The order of the low levels of Li₂⁴⁺ beside a charge −1/2 (isosceles triangle with apex angle 120°, R = 0.6 bohr)

Two electrons move in the continuum around fixed point charges: Li(1) and Li(2) are each a distance R from X, at an angle of 120°, where R = 0.6. In atomic units Ĥ = h₁ + h₂ + 1/r₁₂, with h = −∇²/2 − 3/r_Li(1) + (1/2)/r_X − 3/r_Li(2). Energies omit the Coulomb energy among the centres, −2·(3/2)/0.6 + 9/1.039 ≈ 3.66. The point group is C2v, with Li(1) at (0, 0.52, −0.02), X at (0, 0, 0.28) and Li(2) at (0, −0.52, −0.02). Levels are numbered 1¹A₁, 2¹A₁, … in each sector. How much of their order can be proved?

Bounds are rounded outwards (lower ones down, upper ones up). Gaps come from the printed numbers.

The states of h below −0.72 are counted by the eigenvalues above 1 of its Birman–Schwinger kernel. Expanding that in 1950 Sturmians, with a bound on the rest, shows that eigenvalue number 31 is at most 0.964, so there are only 30: 13×a₁ + 7×b₂ + 7×b₁ + 3×a₂. Gaussian orbitals |i⟩ approximate those, and 3×a₁ + 2×b₂ + a₂ + b₁ more allow for correlation. Bounds on their residuals prove h ≥ Σ eᵢ|i⟩⟨i| − 0.72(1 − P), where P projects on all 37. These are the main ones used below, with their radius about the centre of |charge|, their mean inverse distance from each kind of centre (which shows where they sit) and their e:

orbital | √⟨r²⟩ | ⟨1/r_Li(1)⟩ | ⟨1/r_X⟩ | e
1a₁ | 0.689 | 2.02 | 1.70 | −7.179
1b₂ | 0.817 | 2.07 | 1.38 | −5.625
1b₁ | 1.30 | 0.92 | 0.95 | −2.946
2a₁ | 1.32 | 0.91 | 1.00 | −2.908
3a₁ | 1.8 | 0.75 | 0.73 | −2.456
2b₂ | 2.1 | 0.69 | 0.59 | −1.971
4a₁ | 1.7 | 0.80 | 0.78 | −1.934
1a₂ | 2.0 | 0.65 | 0.62 | −1.748
3b₂ | 2.0 | 0.64 | 0.63 | −1.741

Without repulsion a configuration has its bare energy, the sum of its e. A state with an electron outside P is only known to lie above −7.179 − 0.72 = −7.899, a ceiling on every bound from these orbitals. Bazley's projection restores part of the repulsion: by Cauchy–Schwarz, 1/r₁₂ is at least the operator that is (Q r₁₂ Q)⁻¹ on a set Q of configurations and 0 elsewhere, so that replacement lowers every level. Here Q holds all 1369 products, and the true Ĥ in the same space gives upper bounds (18 s). Each gap is relative to the level's distance below the one-electron ion at −7.176.

level | leading configuration (uncertified) | its bare energy | lower | upper | gap
1¹A₁ | (1a₁)² 97% | −7.179 − 7.179 = −14.358 | −13.041 | −12.965 | 1.3%
1³B₂ | 1a₁ 1b₂ over 99% | −7.179 − 5.625 = −12.804 | −11.921 | −11.899 | 0.47%
1¹B₂ | 1a₁ 1b₂ 97% | −7.179 − 5.625 = −12.804 | −11.154 | −10.975 | 4.7%
2¹A₁ | (1b₂)² 93% | −5.625 − 5.625 = −11.250 | −9.984 | −9.854 | 4.9%
1³B₁ | 1a₁ 1b₁ 98% | −7.179 − 2.946 = −10.125 | −9.355 | −9.333 | 1.0%
1³A₁ | 1a₁ 2a₁ 98% | −7.179 − 2.908 = −10.087 | −9.324 | −9.301 | 1.1%
1¹B₁ | 1a₁ 1b₁ 95% | −7.179 − 2.946 = −10.125 | −9.259 | −9.209 | 2.5%
3¹A₁ | 1a₁ 2a₁ 95% | −7.179 − 2.908 = −10.087 | −9.233 | −9.183 | 2.5%
2³A₁ | 1a₁ 3a₁ 98% | −7.179 − 2.456 = −9.635 | −9.036 | −9.023 | 0.70%
4¹A₁ | 1a₁ 3a₁ 94% | −7.179 − 2.456 = −9.635 | −8.971 | −8.935 | 2.0%
2³B₂ | 1a₁ 2b₂ 96% | −7.179 − 1.971 = −9.150 | −8.628 | −8.609 | 1.3%
2¹B₂ | 1a₁ 2b₂ 92% | −7.179 − 1.971 = −9.150 | −8.596 | −8.558 | 2.7%
3³A₁ | 1a₁ 4a₁ 93% | −7.179 − 1.934 = −9.113 | −8.484 | −8.450 | 2.7%
5¹A₁ | 1a₁ 4a₁ 86% | −7.179 − 1.934 = −9.113 | −8.450 | −8.390 | 4.9%
1¹A₂ | 1a₁ 1a₂ 90% | −7.179 − 1.748 = −8.927 | −8.382 | −8.356 | 2.2%
1³A₂ | 1a₁ 1a₂ 93% | −7.179 − 1.748 = −8.927 | −8.381 | −8.356 | 2.1%
3³B₂ | 1a₁ 3b₂ 93% | −7.179 − 1.741 = −8.920 | −8.376 | −8.351 | 2.1%
3¹B₂ | 1a₁ 3b₂ 91% | −7.179 − 1.741 = −8.920 | −8.376 | −8.350 | 2.2%

The same calculation puts every other level at −8.255 or above, so exactly 10·1 + 8·3 = 34 states lie lower, counting each level's spin and spatial degeneracy. The proved order is 1¹A₁ < 1³B₂ < 1¹B₂ < 2¹A₁ < 1³B₁ < 1³A₁ < {1¹B₁, 3¹A₁} < 2³A₁ < 4¹A₁ < 2³B₂ < 2¹B₂ < {3³A₁, 5¹A₁} < {1¹A₂, 1³A₂, 3³B₂, 3¹B₂}, with overlapping enclosures in braces. Repulsion puts 1³A₁ below 1¹B₁, although 1a₁ 2a₁ starts 0.038 above 1a₁ 1b₁.

Separate Temple–Lehmann bounds with correlated Gaussians narrow 1¹A₁ to [−12.9704504, −12.9704355], 1³B₂ to [−11.90093481, −11.90092557], 1¹B₂ to [−10.9918509, −10.9918174], 2¹A₁ to [−9.8675, −9.8659], 3¹A₁ to [−9.1976, −9.1910] and 4¹A₁ to [−8.9467, −8.9419]. That sharpens the order to 1¹A₁ < 1³B₂ < 1¹B₂ < 2¹A₁ < 1³B₁ < 1³A₁ < 1¹B₁ < 3¹A₁ < 2³A₁ < 4¹A₁ < 2³B₂ < 2¹B₂ < {3³A₁, 5¹A₁} < {1¹A₂, 1³A₂, 3³B₂, 3¹B₂}.

Where one configuration makes up at least half of both a triplet and a singlet of the same symmetry, the best of these enclosures test Hund's rule. The means are those of the pure configuration in each spin:

configuration | levels | ⟨r₁₂⟩ | ⟨1/r₁₂⟩ | singlet − triplet | lower level
1a₁ 1b₂ | 1³B₂, 1¹B₂ | 1.23, 0.698 | 0.912, 1.95 | [0.90907467, 0.90911741] | triplet
1a₁ 1b₁ | 1³B₁, 1¹B₁ | 1.43, 1.29 | 0.823, 0.999 | [0.074, 0.146] | triplet
1a₁ 2a₁ | 1³A₁, 3¹A₁ | 1.44, 1.31 | 0.816, 0.984 | [0.1034, 0.1330] | triplet
1a₁ 3a₁ | 2³A₁, 4¹A₁ | 1.82, 1.79 | 0.636, 0.752 | [0.0763, 0.0941] | triplet
1a₁ 2b₂ | 2³B₂, 2¹B₂ | 2.11, 2.10 | 0.566, 0.640 | [0.013, 0.070] | triplet
1a₁ 4a₁ | 3³A₁, 5¹A₁ | 1.70, 1.68 | 0.715, 0.802 | [0.000, 0.094] | undecided
1a₁ 1a₂ | 1³A₂, 1¹A₂ | 1.94, 1.93 | 0.617, 0.652 | [−0.026, 0.025] | undecided
1a₁ 3b₂ | 3³B₂, 3¹B₂ | 1.95, 1.94 | 0.614, 0.648 | [−0.025, 0.026] | undecided